Chiral XY chain with a biquadratic coupling in the potential 0.3(1 − cos x) + 0.8(1 − cos 2x)

An infinite classical chain has planar spins at angles xᵢ, and H = Σ [W(xᵢ₊₁ − xᵢ) + V(xᵢ)], with W(d) = 1 − cos(d − a) + 0.5(1 − cos 2d) and V(x) = 0.3(1 − cos x) + 0.8(1 − cos 2x). Bound the least energy per site, E₀, over all configurations and mean twists, for a = 30°, 70°, 80°, 110°, 130° and 160°.

Bounds are rounded outwards (lower ones down, upper ones up). Gaps come from the printed bounds.

Give the link from x to y the energy W(y − x) + (V(x) + V(y))/2 + u(y) − u(x). For any bounded u the last two terms telescope, so the cheapest link bounds E₀ from below. The symmetry (x, y) → (−y, −x) allows an odd u, so take u = Σ bₘ sin mx, with m = 1 to n. A linear program chooses the bₘ, and interval arithmetic on a refined grid, with a bound on the curvature between its points, proves each minimum. By periodicity only |y − x − a| ≤ π matters.

For a = 30°, the trial state, from a search of periodic ones, has every x = 0°. It gives E₀ ≤ 0.13398, while states with mean steps of 51.4° and 60° lie 535% and 553% higher (such comparisons use unrounded energies, and omit rivals with periods over 7 sites, which can lie closer or slightly lower). With u = 0 a cheapest link runs from about −4° to 4°, and changes sin x by 0.14, which a chain cannot do on average. Percentages are relative to the upper bound.

n | bₘ | lower bound | gap
0 | – | 0.1006 | 25%
1 | 0.5 | 0.13397 | 0.0075%

For a = 70°, the trial state has every x = 0°. It gives E₀ ≤ 0.65798, while states with mean steps of 60° and 51.4° lie 46% and 51% higher. With u = 0 a cheapest link runs from about −8° to 8°, and changes sin x by 0.28.

n | bₘ | lower bound | gap
0 | – | 0.521 | 21%
1 | 0.95 | 0.65796 | 0.0030%

For a = 80°, the trial state has every x = 0°. It gives E₀ ≤ 0.82636, while states with mean steps of 60° and 72° lie 22% and 27% higher. With u = 0 a cheapest link runs from about −9° to 9°, and changes sin x by 0.31.

n | bₘ | lower bound | gap
0 | – | 0.668 | 19%
1 | 0.866 | 0.82380 | 0.31%
2 | 0.857, 0.058 | 0.82632 | 0.0048%

For a = 110°, the trial state takes x = 0°, 175.9°, 347°, 373°, 544.1° and repeats 720° further on, a mean step of 144°. It gives E₀ ≤ 0.95093, while states with mean steps of 154.3° and 120° lie 0.15% and 0.73% higher. With u = 0 a cheapest link runs from about 8° to 171°. A step is skipped if the linear program's unrounded optimum gains under 0.1% on the step before.

n | bₘ | lower bound | gap
0 | – | 0.818 | 14%
1 | – | gains under 0.1% | –
2 | 0.09, −0.30 | 0.9350 | 1.7%
3 | 0.4712, −0.3096, −0.1337 | 0.9385 | 1.3%
5 | not listed | 0.94560 | 0.56%
8 | not listed | 0.95036 | 0.060%

For a = 130°, the trial state takes x = 0°, 180° and repeats 360° further on, a mean step of 180°. It gives E₀ ≤ 0.65722, while states with mean steps of 154.3° and 144° lie 15% and 21% higher. With u = 0 a cheapest link runs from about 6° to 173°.

n | bₘ | lower bound | gap
0 | – | 0.5722 | 13%
1 | – | gains under 0.1% | –
2 | 0, −0.4 | 0.65704 | 0.027%

For a = 160°, the trial state takes x = 0°, 180° and repeats 360° further on, a mean step of 180°. It gives E₀ ≤ 0.36031, while states with mean steps of 154.3° and 144° lie 60% and 84% higher. With u = 0 a cheapest link runs from about 2° to 177°.

n | bₘ | lower bound | gap
0 | – | 0.3446 | 4.4%
1 | – | gains under 0.1% | –
2 | 0, −0.16 | 0.36024 | 0.019%

The lower bounds took 4 s.